Searching for the best lower bound from a fixed number of operators: 8 electrons in 6 orbitals of dimethyl peroxide with its O2–O3–C4 angle at 105°

Dimethyl peroxide (C₂H₆O₂, SMILES COOC, with its heavy atoms numbered from the left), with its O2–O3–C4 angle set to 105°. Bond lengths in Å: C1–O2 1.40; O2–O3 1.42. We keep 8 electrons in 6 localized RHF/cc-pVDZ orbitals, and freeze the other 26. Filled in the mean field: 1 = σ(C1–O2), 2 = σ(O2–O3), 3 = p(O2), 4 = p(O3). Empty: 5 = σ*(O2–O3), 6 = σ*(C1–O2).

Let a_p and b_p remove an up and a down electron from orbital p, and E_pq = a_p†a_q + b_p†b_q. Then H = Σ h_pq E_pq + ½ Σ (pq|rs) (E_pq E_rs − δ_qr E_ps) is defined by these rounded integrals, with h_pq = h_qp and (pq|rs) = (qp|rs) = (rs|pq). Any others are set to zero. That can drop small repulsion integrals, apart from their mean field, which we add to h. With that and the rounding, this H is only a model of the active space. Energies are in millihartree.
h11 = −4720, h22 = −4817, h33 = −4342, h44 = −3697, h55 = −4082, h66 = −3138, h12 = −281, h13 = −3, h14 = 61, h15 = −122, h16 = 732, h23 = 1, h24 = 24, h25 = −291, h26 = −48, h34 = −31, h46 = 11, h56 = 2
(11|11) = 850, (11|22) = 514, (11|33) = 660, (11|44) = 307, (11|55) = 520, (11|66) = 693, (22|22) = 749, (22|33) = 569, (22|44) = 567, (22|55) = 706, (22|66) = 433, (33|33) = 783, (33|44) = 330, (33|55) = 577, (33|66) = 548, (44|44) = 784, (44|55) = 580, (44|66) = 274, (55|55) = 719, (55|66) = 441, (66|66) = 654
(12|12) = 30, (13|13) = 64, (15|15) = 29, (16|16) = 174, (23|23) = 29, (24|24) = 29, (25|25) = 224, (26|26) = 16, (35|35) = 27, (36|36) = 26, (45|45) = 27, (56|56) = 19
(11|12) = 10, (11|14) = 8, (11|15) = 10, (11|16) = −114, (11|24) = −14, (11|25) = 159, (11|26) = −19, (11|46) = 9, (11|56) = 8, (22|12) = 48, (22|14) = −9, (22|15) = 36, (22|16) = −119, (22|26) = 11, (22|46) = −5, (33|12) = 20, (33|15) = 10, (33|16) = −175, (33|25) = 181, (33|26) = 10, (33|46) = 4, (33|56) = 21, (44|12) = 22, (44|14) = −6, (44|15) = 20, (44|16) = −37, (44|25) = −180, (44|26) = 16, (44|46) = −21, (44|56) = −12, (55|12) = 33, (55|14) = −5, (55|15) = 25, (55|16) = −132, (55|26) = 16, (55|46) = −8, (55|56) = 5, (66|12) = −4, (66|14) = 8, (66|16) = −27, (66|24) = −9, (66|25) = 124, (66|26) = −18, (66|46) = 12, (66|56) = 12
(12|14) = −4, (12|15) = 28, (12|16) = −18, (12|24) = −6, (12|25) = 7, (12|26) = −12, (12|56) = −18, (13|23) = 16, (13|35) = 13, (13|36) = −32, (14|16) = 4, (15|16) = −8, (15|26) = −14, (15|56) = −20, (16|25) = −70, (16|26) = −16, (16|46) = 5, (16|56) = −9, (23|24) = 4, (23|35) = 26, (23|36) = −6, (24|26) = 4, (24|45) = −26, (24|56) = 4, (25|26) = −4, (25|46) = 10, (25|56) = 15, (26|56) = 14, (35|36) = −5

E₀ is the lowest energy of this finite-basis H for 8 electrons with total spin 0. ⟨H⟩ is linear in the moments γ_pq = ⟨E_pq⟩ and Γ(pq|rs) = ⟨E_pq E_rs⟩ − δ_qr γ_ps, the spin-free one- and two-electron reduced density matrices (RDMs). As H is real, we can take the state to be real, with γ_pq = γ_qp and Γ(pq|rs) = Γ(rs|pq) = Γ(qp|sr). Minimizing ⟨H⟩ over all values of the moments that meet a chosen set of necessary conditions is a semidefinite program, and gives a lower bound (the variational 2-RDM method, or bootstrap).

Our operators are the excitations E_pq, the triplet excitations M_pq = √6 b_p†a_q, the singlet pairs S_pq = b_q a_p + b_p a_q, the triplet pairs T_pq = √6 a_q a_p, the hole pairs S† and T†, and c_p = √2 a_p and c†. The square roots only clear fractions. Averaging a state over all directions of its spin leaves γ and Γ unchanged, so we always do so, for trial states too. Then γ and Γ determine the averages of our operators' products. Normal ordering gives
⟨E_pq†E_rs⟩ = δ_pr γ_qs + Γ(qp|rs)
⟨M_pq†M_rs⟩ = 3δ_pr γ_qs − Γ(qp|rs) − 2Γ(qs|rp)
⟨S_pq†S_rs⟩ = Γ(pr|qs) + Γ(ps|qr)
For holes, add 2δ_pq w_rs + 2δ_rs w_pq − δ_ps w_rq − δ_rq w_ps to each Γ(pq|rs), where w = δ − γ.

The N-representability conditions that we impose are:
- Sum rules, two for the number of electrons and one for the total spin: Σ γ_pp = 8, Σ_r Γ(pq|rr) = 7γ_pq and Σ_r Γ(pr|rq) = −2γ_pq.
- Box bounds: 0 ≤ γ_pp ≤ 2, 0 ≤ Γ(pp|qq) ≤ 4, and any other γ is within ±1 and Γ within ±2.
- ⟨A†A⟩ ≥ 0 for each single operator A above.
- The square O†O has ⟨O†O⟩ ≥ 0 for every real combination O of the operators in a chosen basis, so that their moment matrix ⟨A†B⟩ is positive semidefinite. It has a block for each type of operator, and the constant 1 counts as type E. Complete blocks give the P (S, T), Q (S†, T†) and G (E, M) conditions.

This H is small enough to diagonalize, so we do that first. To make a trial state, we take the main kets of the exact lowest state, and optimize and round their amplitudes. This trial state, which we don't normalize, gives an upper bound. In its kets, pq creates the singlet pair a_p†b_q† + a_q†b_p†, and pp creates a_p†b_p†.
ψ = 500|11 22 33 44⟩ − 69|11 33 44 55⟩ − 40|22 33 44 66⟩ − 10|11 22 33 55⟩ − 10|11 22 44 55⟩ + 9|16 25 33 44⟩ − 7|11 22 44 66⟩ − 7|12 33 44 66⟩ + 6|33 44 55 66⟩ − 5|12 33 44 55⟩ − 5|12 33 44 56⟩ − 5|22 33 44 55⟩ − 4|11 33 44 66⟩ + 3|11 22 33 46⟩ − 3|11 25 33 46⟩ + 3|14 22 33 66⟩ + 3|16 22 33 44⟩ + 2|11 22 44 56⟩ + 2|11 33 44 56⟩ + |22 33 44 56⟩
Its energy is U ≈ −20555.563, and its correlation energy, counted from its first ket, is 54. The orbitals hold 1.98, 1.96, 2.00, 2.00, 0.04 and 0.02 electrons. By the gap we mean U minus the lower bound, and by a gain or loss a rise or fall of the lower bound. We also solve with complete blocks beforehand, and use that bound and E₀ to judge our progress and decide when to stop.

We start with the operators that act only within orbitals {1, 2, 5, 6}:
Block E: 1, E11, E12, E15, E16, E21, E22, E25, E26, E51, E52, E55, E56, E61, E62, E65, E66
Block M: M11, M12, M15, M16, M21, M22, M25, M26, M51, M52, M55, M56, M61, M62, M65, M66
Block S: S11, S12, S15, S16, S22, S25, S26, S55, S56, S66
Block S†: S11†, S12†, S15†, S16†, S22†, S25†, S26†, S55†, S56†, S66†
Block T: T12, T15, T16, T25, T26, T56
Block T†: T12†, T15†, T16†, T25†, T26†, T56†
Block c: all but c3 and c4
Block c†: all but c3† and c4†
The bound is then −25091.

We may add 10 operators, and want the smallest gap. We first choose them greedily. At each step we look for single operators or small groups that would rule out the current minimizer, and shortlist them, mainly by cheap estimates that use ψ. We try each candidate by solving again, and keep the one that raises the bound most per operator. Those that we show or work through are picked afterwards: the winner, and a sample that favours large gains and violations. Choices are made before rounding, and ties or very near ties are broken arbitrarily. Gains, losses and computed bounds follow from the rounded gaps, so a very small gain or loss shows as zero. Moments, matrix entries, weights and other diagnostics are each rounded from unrounded values, so they can disagree in the last digits, or show as zero when small. Numbers are computed in floating point unless they are called proved. Proved bounds are rounded outwards, and the windows between them come from the printed numbers, as do percentages. By the minimizer we mean the optimal moments, taken near their analytic centre if they aren't unique.

The dual solution is a certificate: it writes ⟨H⟩ as the bound plus nonnegative terms, such as weighted squares. A term's slack is its value in ψ, so the slacks add up to the gap and show where the bound, or ψ, falls short. In a tight certificate, an operator's square can therefore have a large weight only if the operator nearly annihilates ψ. A certificate's split into squares isn't unique, so squares that we quote in different places can come from different splits.

Step 1. The gap is 4535. We try 30 candidates.
Slack in each block or other part of the certificate, leaving out any that rounds to zero: box bounds 4532, single operators 1, E 1, M 1.
Terms with most slack, taking at most one from each block: 386(2 − Γ(25|44)) has 773; 336(2 + Γ(25|33)) has 671.
The off-diagonal moments that lower the minimizer's energy most, relative to ψ, are Γ(25|33) = −2 (0.00 in ψ; coefficient 362 in ⟨H⟩, counting every term with this moment), Γ(25|44) = 2 (0.00 in ψ; coefficient −360 in ⟨H⟩) and Γ(16|33) = 2 (0.02 in ψ; coefficient −350 in ⟨H⟩).
As a check, we then solve for each operator not yet in block E, with these gains: E13 → 5; E14 → 214; E23 → 2; E24 → 224; E31 → 6; E32 → 2; E33 → 2200; E34 → 57; E35 → 0; E36 → 0; E41 → 219; E42 → 240; E43 → 57; E44 → 2200; E45 → 25; E46 → 250; E53 → 0; E54 → 15; E63 → 0; E64 → 221.
And for each not yet in block M: M13 → 0; M14 → 262; M23 → 0; M24 → 181; M31 → 0; M32 → 0; M33 → 608; M34 → 8; M35 → 0; M36 → 0; M41 → 259; M42 → 161; M43 → 8; M44 → 608; M45 → 85; M46 → 212; M53 → 0; M54 → 66; M63 → 0; M64 → 130.
The best of these is also the best of our candidates. We keep E33, which counts the electrons in p(O2).

In tables, O combines the new operators, and perhaps some already in the basis, so that its square has a negative average at the minimizer.

Step 2. The gap is 2335. We try 29 candidates, and show 8.
Terms with most slack: 64(2 + Γ(13|13)) has 128; 64(2 − Γ(13|63)) has 128.
Off the diagonal, the energy is lowered most by Γ(13|36) = 2 (−0.01 in ψ; coefficient −64 in ⟨H⟩), Γ(13|13) = −2 (0.00 in ψ; coefficient 64 in ⟨H⟩), Γ(13|63) = 2 (0.00 in ψ; coefficient −64 in ⟨H⟩) and γ14 = −0.89 (0.00 in ψ; coefficient 122 in ⟨H⟩).
The minimizer has Γ(24|24) = −2 (0.01 in ψ; coefficient 29 in ⟨H⟩), Γ(24|26) = −2 (0.00 in ψ; coefficient 8 in ⟨H⟩), Γ(24|62) = −2 (−0.01 in ψ; coefficient 8 in ⟨H⟩), γ22 = 1.96, γ44 = 2.00, γ46 = 0, γ66 = 0.02, Γ(24|42) = −1.96 and Γ(26|62) = −0.01. For O = E24 + E26 + E42,
⟨O†O⟩ = [γ44 + Γ(24|42)] + [γ66 + Γ(26|62)] + [γ22 + Γ(24|42)] + 2[γ46 + Γ(24|62)] + 2Γ(24|24) + 2Γ(24|26) = 0.04 + 0.01 + 0.00 − 4.00 − 4.00 − 4.00 = −11.95, against 0.1 in ψ.
Adding E24 and E42 would constrain Γ(24|24), Γ(11|24), Γ(12|24), Γ(12|42) and 8 more, whose box-bound terms have slack 58 + 42 + 32 + 24 + 119 = 275. They gain 330, and separately they gain 224 and 240.
Other candidates:
add | O | ⟨O†O⟩ | in ψ | gain
E24 | E24 − 0.7 E11 + 0.7 E22 | −6.3 | 0.09 | 224
E41 | E41 − 0.7 E12 + 0.7 E16 | −5.6 | 0.02 | 240
E46 | E46 + 0.7 E16 + 0.7 E25 | −5.6 | 0.01 | 351
M24 | M21 + M24 | −17 | 0.2 | 181
M41 | M41 − 0.7 M11 − 0.7 M66 | −17 | <0.1 | 259
S33 | S33 − 0.8 S16 + 0.8 S25 − 0.8 S56 | −15 | 4.0 | 543
S33† | S33† − 0.7 S16† + 0.7 S25† | −11 | <0.1 | 683
We keep S33†, which puts a singlet pair into p(O2). To see why S33† and S55† go together, note that S33†|11 22 44 55⟩ = S55†|11 22 33 44⟩. These kets have amplitudes −10 and 500 in ψ, so they cancel in S33† + 0.02 S55†. Its square averages to 0.00090 in ψ, against 0.0024 for S33† alone. The new certificate has S33† in the square of S33† + 0.08 S11† − 0.08 S16† + 0.03 S55† + …, with weight 194, and its cross terms with S33† supply all of the coefficient 64 of Γ(13|13) in ⟨H⟩.

Step 3. The gap is 1652. We try 27 candidates, and show 10.
Slack by part: box bounds 1649, E 2, S† 1.
Terms with most slack: 54(2 − Γ(24|45)) has 108; 52(2 − Γ(24|54)) has 104.
Off the diagonal, the energy is lowered most by Γ(13|36) = 2 (−0.01 in ψ; coefficient −64 in ⟨H⟩), γ14 = −0.89 (0.00 in ψ; coefficient 122 in ⟨H⟩) and Γ(24|45) = 2 (0.00 in ψ; coefficient −52 in ⟨H⟩).
The minimizer has Γ(14|61) = −2 (−0.01 in ψ; coefficient 8 in ⟨H⟩), Γ(11|46) = −2 (0.02 in ψ; coefficient 18 in ⟨H⟩), γ11 = 1.98, γ66 = 0.02, Γ(11|11) = 1.98, Γ(44|66) = 0.03 and Γ(46|64) = −0.02. For O = M11 − M46,
⟨O†O⟩ = [3γ11 − 3Γ(11|11)] + [3γ66 − 2Γ(44|66) − Γ(46|64)] + 2[Γ(11|46) + 2Γ(14|61)] = 0.00 + 0.02 − 12.00 = −11.98, against less than 0.1 in ψ.
Adding M46 would constrain Γ(14|66), Γ(46|66), Γ(11|46), Γ(25|64) and 10 more, whose box-bound terms have slack 64 + 44 + 41 + 40 + 177 = 366. It gains 212.
Other candidates:
add | O | ⟨O†O⟩ | in ψ | gain
E46 | E46 + 0.7 E16 + 0.7 E25 | −5.6 | 0.01 | 350
M14 | M12 + M14 | −15 | 0.1 | 262
M24 | M21 + M24 | −17 | 0.2 | 180
M33 | M33 + 0.7 M16 + 0.7 M26 | −11 | <0.1 | 495
M41 | M41 − 0.7 M11 − 0.7 M66 | −17 | <0.1 | 258
S14† | S12† − S14† | −9.1 | 0.01 | 155
S24† | S12† − S24† | −10 | <0.1 | 61
S44† | S25† − S44† | −8.0 | 0.01 | 215
S45† | S26† + S45† | −8.0 | 0.04 | 67
We keep M33, which flips the spin in p(O2). The new certificate has M33 in the square of M33 + 0.35 M22 + 0.34 M55 + 0.29 M66 + …, with weight 149.

Step 4. The gap is 1157. We try 26 candidates, and show 12.
Terms with most slack: 52(2 − Γ(24|54)) has 104; 44(2 − Γ(44|46)) has 87.
(a) The minimizer has Γ(11|14) = −2 (0.00 in ψ; coefficient 16 in ⟨H⟩) and Γ(16|64) = −2 (0.00 in ψ; coefficient 10 in ⟨H⟩). For A = M41, B = M11 and C = M66,
⟨A†A⟩ = 3γ11 − 2Γ(11|44) − Γ(14|41) = 0
⟨A†B⟩ = −3Γ(11|14) = 6, ⟨B†B⟩ = 3γ11 − 3Γ(11|11) = 0.01
⟨A†C⟩ = −Γ(14|66) − 2Γ(16|64) = 6, ⟨B†C⟩ = −Γ(11|66) − 2Γ(16|61) = −0.01, ⟨C†C⟩ = 3γ66 − 3Γ(66|66) = 0.01
So O = A − 0.7B − 0.7C has ⟨O†O⟩ = −17, against less than 0.1 in ψ.
Adding M41 would constrain Γ(14|66), Γ(11|14), Γ(11|24), Γ(11|46) and 11 more, whose box-bound terms have slack 64 + 56 + 42 + 41 + 165 = 368. It gains 259.
(b) The minimizer has Γ(46|55) = 2 (0.00 in ψ; coefficient −16 in ⟨H⟩), Γ(45|56) = 2 (0.00 in ψ; coefficient 0 in ⟨H⟩), γ44 = 2.00, γ46 = 0, γ66 = 0.02, Γ(44|55) = 0.09, Γ(45|54) = −0.04, Γ(55|66) = 0.01 and Γ(56|65) = 0.00. For O = M56 + 0.6 M54,
⟨O†O⟩ = [3γ66 − 2Γ(55|66) − Γ(56|65)] + 0.36[3γ44 − 2Γ(44|55) − Γ(45|54)] + 1.2[3γ46 − Γ(45|56) − 2Γ(46|55)] = 0.04 + 2.11 − 7.20 = −5.05, against 2.2 in ψ.
Adding M54 would constrain Γ(25|46), Γ(46|55), Γ(24|56), Γ(24|55) and 3 more, whose box-bound terms have slack 40 + 28 + 16 + 14 + 29 = 127. It gains 66.
(c) The minimizer has Γ(25|64) = −2 (0.00 in ψ; coefficient 20 in ⟨H⟩), Γ(16|64) = −2 (0.00 in ψ; coefficient 10 in ⟨H⟩), γ55 = 0.04, Γ(16|52) = −0.02, Γ(16|61) = 0.00, Γ(25|52) = 0.00 and Γ(46|64) = −0.02. For O = E46 + 0.7 E16 + 0.7 E25,
⟨O†O⟩ = [γ66 + Γ(46|64)] + 0.49[γ66 + Γ(16|61)] + 0.49[γ55 + Γ(25|52)] + 1.4Γ(16|64) + 1.4Γ(25|64) + 0.98Γ(16|52) = 0.00 + 0.01 + 0.02 − 2.80 − 2.80 − 0.02 = −5.59, against 0.01 in ψ.
Adding E46 would constrain Γ(46|66), Γ(11|46), Γ(25|64), Γ(25|46) and 5 more, whose box-bound terms have slack 44 + 41 + 40 + 40 + 95 = 260. It gains 351.
Gains from other candidates: M14 → 262; M24 → 187; M42 → 166; M45 → 85; M46 → 291; M64 → 199; S44 → 165; S46 → 127; S44† → 216.
We keep E46, which moves an electron from σ*(C1–O2) to p(O3). Since E46 puts an electron into the nearly full p(O3), it nearly annihilates ψ, and its square averages to only 0.0005 there. The new certificate has E46 in the square of E46 + 0.18 E66 + 0.05 E25 − 0.83 + …, with weight 187, and its cross terms with E46 supply all of the coefficient 20 of Γ(25|64) in ⟨H⟩.

Step 5. The gap is 806. We try 27 candidates, and show 7.
Terms with most slack: 52(2 − Γ(24|54)) has 104; 62(1 − γ34) has 62.
Off the diagonal, the energy is lowered most by γ14 = −1 (0.00 in ψ; coefficient 122 in ⟨H⟩), Γ(24|54) = 2 (0.00 in ψ; coefficient −52 in ⟨H⟩) and γ34 = 1 (0.00 in ψ; coefficient −62 in ⟨H⟩).
The minimizer has Γ(24|44) = −2 (0.00 in ψ; coefficient 0 in ⟨H⟩), Γ(22|24) = −2 (0.00 in ψ; coefficient 0 in ⟨H⟩), Γ(24|24) = −2 (0.01 in ψ; coefficient 29 in ⟨H⟩), Γ(22|22) = 1.96, Γ(22|44) = 3.91, Γ(24|42) = −1.96 and Γ(44|44) = 1.99. For O = S24 + 0.8 S22 + 0.8 S44,
⟨O†O⟩ = [Γ(22|44) + Γ(24|42)] + 1.28Γ(22|22) + 1.28Γ(44|44) + 3.2Γ(22|24) + 3.2Γ(24|44) + 2.56Γ(24|24) = 1.95 + 2.51 + 2.55 − 6.40 − 6.40 − 5.12 = −10.91, against 7.0 in ψ.
Adding S24 and S44 would constrain Γ(24|54), Γ(24|24), Γ(45|45), Γ(12|24) and 5 more, whose box-bound terms have slack 104 + 58 + 53 + 24 + 63 = 302. They gain 230, and separately they gain 51 and 164.
Other candidates:
add | O | ⟨O†O⟩ | in ψ | gain
E24 | E24 − 0.7 E11 + 0.7 E22 | −6.3 | 0.09 | 216
E41 | E41 − 0.7 E12 + 0.7 E16 | −5.6 | 0.02 | 248
M41 | M11 − M41 | −12 | <0.1 | 256
M42 | M11 + M42 | −12 | <0.1 | 158
S44 | S25 − S44 − S55 | −12 | 3.9 | 164
S14† | S12† − S14† | −9.1 | 0.01 | 122
We keep M41, which moves an electron from σ(C1–O2) to p(O3) and flips its spin. Since M41 puts an electron into the nearly full p(O3), it nearly annihilates ψ, and its square averages to only 0.0030 there. The new certificate has M41 in the square of M41 − 0.19 M66 + 0.08 M21 − 0.06 M11 + …, with weight 74, and its cross terms with M41 supply −23 of the coefficient −28 of Γ(11|24) in ⟨H⟩.

Steps 6 to 10, showing only what we keep:
step | gap | add | O | ⟨O†O⟩ | in ψ | gain
6 | 550 | S44† | S25† − S44† | −8.0 | 0.01 | 215
7 | 335 | E42 | E42 − 0.7 E21 + 0.7 E56 | −5.6 | 0.01 | 170
8 | 165.4 | E41 | E41 + E55 | −3.9 | 0.08 | 58.2
9 | 107.2 | E34 | E34 − E66 | −2.5 | 0.03 | 55.2
10 | 52.0 | M34 | M22 − M34 | −7.4 | 0.01 | 22.4

With 10 operators added, the bound is −20585.16 and the gap is 29.60.

Later choices can make earlier ones redundant, so we next try swaps. We take out each of the added operators in turn, try up to 20 likely others in its place, and list the best of them. For up to seven rounds we make the best swap, unless it gains very little. After the first round, a table may show only the best swap and a random sample of the others.

Swap 1. The gap is 29.60.
Terms with most slack: 8.0(2 + Γ(23|24)) has 16; 6.0(1 − γ13) has 6.
take out | gap without it | put in | gap then
E33 | 1893 | E44 | 29.60
E34 | 99.2 | S34† | 21.58
E41 | 88.1 | E14 | 30.1
E42 | 184.9 | E24 | 30.9
E46 | 325 | E64 | 71.4
M33 | 310 | M44 | 29.60
M34 | 52.0 | M43 | 29.68
M41 | 43.5 | E23 | 26.06
S33† | 712 | S33 | 169.9
S44† | 244.3 | S44 | 80.4
Without E34, the minimizer has Γ(23|24) = −2 (0.00 in ψ; coefficient 8 in ⟨H⟩), γ22 = 1.96, γ33 = 2.00, γ44 = 1.99, Γ(22|22) = 1.96, Γ(33|44) = 3.98 and Γ(34|43) = −1.99. For O = S22† + S34†,
⟨O†O⟩ = [4 − 4γ22 + 2Γ(22|22)] + [2 − γ33 − γ44 + Γ(33|44) + Γ(34|43)] + 4Γ(23|24) = 0.08 + 0.00 − 8.00 = −7.92, against 0.07 in ψ.
We swap E34 for S34†.

Swap 2. The gap is 21.58.
Terms with most slack: 4.0(2 − Γ(22|34)) has 8; 6.0(1 − γ13) has 6.
take out | gap without it | put in | gap then
E41 | 80.1 | E14 | 22.07
E42 | 176.9 | E24 | 22.93
M34 | 91.2 | M43 | 21.48
S34† | 99.2 | E34 | 29.60
S44† | 298.0 | S44 | 134.1
Without M34, the minimizer has Γ(33|34) = 1.00 (0.00 in ψ; coefficient 0 in ⟨H⟩), γ33 = 2.00, Γ(33|33) = 2.00, Γ(33|44) = 3.98 and Γ(34|43) = −1.99. For O = M33 + M43,
⟨O†O⟩ = [3γ33 − 3Γ(33|33)] + [3γ33 − 2Γ(33|44) − Γ(34|43)] − 6Γ(33|34) = 0.00 + 0.03 − 6.00 = −5.97, against less than 0.01 in ψ.
We swap M34 for M43.

Swap 3. The gap is 21.48.
Off the diagonal, the energy is lowered most by Γ(23|42) = −1.00 (0.00 in ψ; coefficient 8 in ⟨H⟩), γ13 = 1 (0.00 in ψ; coefficient −6 in ⟨H⟩) and Γ(16|33) = 0.028 (0.021 in ψ; coefficient −350 in ⟨H⟩).
take out | gap without it | put in | gap then
E42 | 176.8 | E24 | 22.87
E46 | 316 | E64 | 63.1
M33 | 302 | M44 | 21.48
M41 | 35.3 | E14 | 21.38
S33† | 766 | S33 | 223.8
S44† | 236.2 | S44 | 72.4
Without M41, the minimizer has Γ(11|14) = −0.42 (0.00 in ψ; coefficient 16 in ⟨H⟩) and γ14 = −0.21 (0.00 in ψ; coefficient 122 in ⟨H⟩). For A = E14, B = E11 and C = E33,
⟨A†A⟩ = γ44 + Γ(14|41) = 0.03
⟨A†B⟩ = γ14 + Γ(11|14) = −0.63, ⟨B†B⟩ = γ11 + Γ(11|11) = 3.96
⟨A†C⟩ = Γ(14|33) = −0.42, ⟨B†C⟩ = Γ(11|33) = 3.95, ⟨C†C⟩ = γ33 + Γ(33|33) = 3.98
So O = A + 0.6B − 0.5C has ⟨O†O⟩ = −0.26, against 0.064 in ψ.
We swap M41 for E14.

Swap 4. The gap is 21.38.
Slack by part: box bounds 16.0, single operators 0.1, E 3.5, M 0.3, S 0.1, S† 1.2, T† 0.2.
take out | gap without it | put in | gap then
E14 | 35.3 | M14 | 21.76
E33 | 1881 | E44 | 21.38
E41 | 31.8 | M14 | 21.79
E42 | 225.3 | E24 | 22.96
E46 | 375 | E64 | 65.4
M33 | 302 | M44 | 21.38
M43 | 91.2 | M34 | 21.49
S33† | 766 | S33 | 223.8
S34† | 99.2 | E43 | 29.49
S44† | 236.2 | S44 | 72.3
These swaps would gain very little, if anything, so we stop.

A greedy search favours the blocks that it has already opened. So for each block that lacks more than 6 operators at the start, we also try filling it first, and using the others only once it stops gaining. In both stages we undo any last steps that gain little per operator. These are the operators picked, with the gap after each:
Block E first: E33 → 2335; E46 → 1984; E41 → 1608; E42 → 1297; E45 → 1026; E24 → 848; E23 and E32 → 690; E13 and E35 → 470.
Block M first: M33 → 3927; M46 → 3637; M41 → 2932; M45 → 2626; M42 → 2255; M24 → 1990; M54 → 1652; M13, M23 and M32 → 1458.
Block S first: S33 → 3991; S44 → 3826; S46 → 3626; S14 → 3240; S24 → 3167; S45 → 2753; E33 → 851; E46 → 625; S33† → 492; M33 → 361.
Block S† first: S33† → 3852; S14†, S44† and S46† → 3024; S24† → 2923; S45† → 2454; S34† → 2438; S13† → 2369; E33 → 393; E46 → 168.0.
Block T first: we find no operator or small group in it that is worth adding.
Block T† first: we find no operator or small group in it that is worth adding.
We also try a beam search, with a tighter shortlist. It extends each basis by only its most promising candidates, and keeps the best four such bases of each size, counting those with equal gaps as one. It picks these, with the gap after each: E33 → 2335; S33† → 1652; M33 → 1157; E46 → 806; E14 → 564; E42 → 333; S44† → 117.5; E34 → 62.2; M34 → 39.8; E23 → 22.04.

We can also work downwards, by completing blocks and then repeatedly dropping the new operators that the certificate needs least, until few enough are left:
blocks completed | new operators | gap with them all | left after pruning | gap
E | 20 | 12.05 | E13, E31, E32, E33, E35, E36, E42, E45, E53, E54 | 874
all | 84 | 1.962 | E33, E46, M41, M44, S34, S14†, S24†, S33†, S44†, S45† | 189.9
We also try completing block M, block S or block S†, but even that doesn't beat the greedy choice, so we don't prune them.

The best choice that we kept is E14, E33, E41, E42, E46, M33, M43, S33†, S34† and S44†, with a gap of 21.38 against the greedy 29.60. It has 7 operators in common with the greedy choice.

Completing every block, which gives all of P, Q and G, would leave a gap of 1.962. Adding the T1 and T2 conditions as well, ⟨O†O + OO†⟩ ≥ 0 for every cubic O, would leave 0.235.

The sum-of-squares certificate for the conditions that we chose, rounded to rational numbers and verified in exact arithmetic, proves E₀ ≥ −20576.95. These are some of its main squares:
weight | operator | slack
500 | E16 − 0.17 E25 − 0.17 E33 + 0.67 + … | 0.2
433 | E25 + 0.64 E33 + 0.62 E11 − 2.96 + … | 0.5
183 | E11 + 0.94 E66 + 0.36 E33 − 2.71 + … | 0.5
77 | M25 − 0.41 M11 − 0.36 M22 − 0.33 M55 + … | 0.1
73 | M16 + 0.32 M55 + 0.26 M22 + 0.17 M11 + … | 0.1
47 | S11† + 0.45 S22† − 0.41 S16† + 0.23 S25† + … | 0.1
The sum E11 + E66 counts the electrons in σ(C1–O2) and σ*(C1–O2) together, and that number fluctuates much less than its parts: its variance is 0.0023 in ψ, against 0.029 for E11 alone.

With the trial state, we have proved −20576.95 ≤ E₀ ≤ −20555.56, a window of 21.39, or 40% of ψ's correlation energy. Our earlier diagonalization gave E₀ ≈ −20555.79, so the lower bound is off by 21.16 and the upper by 0.23.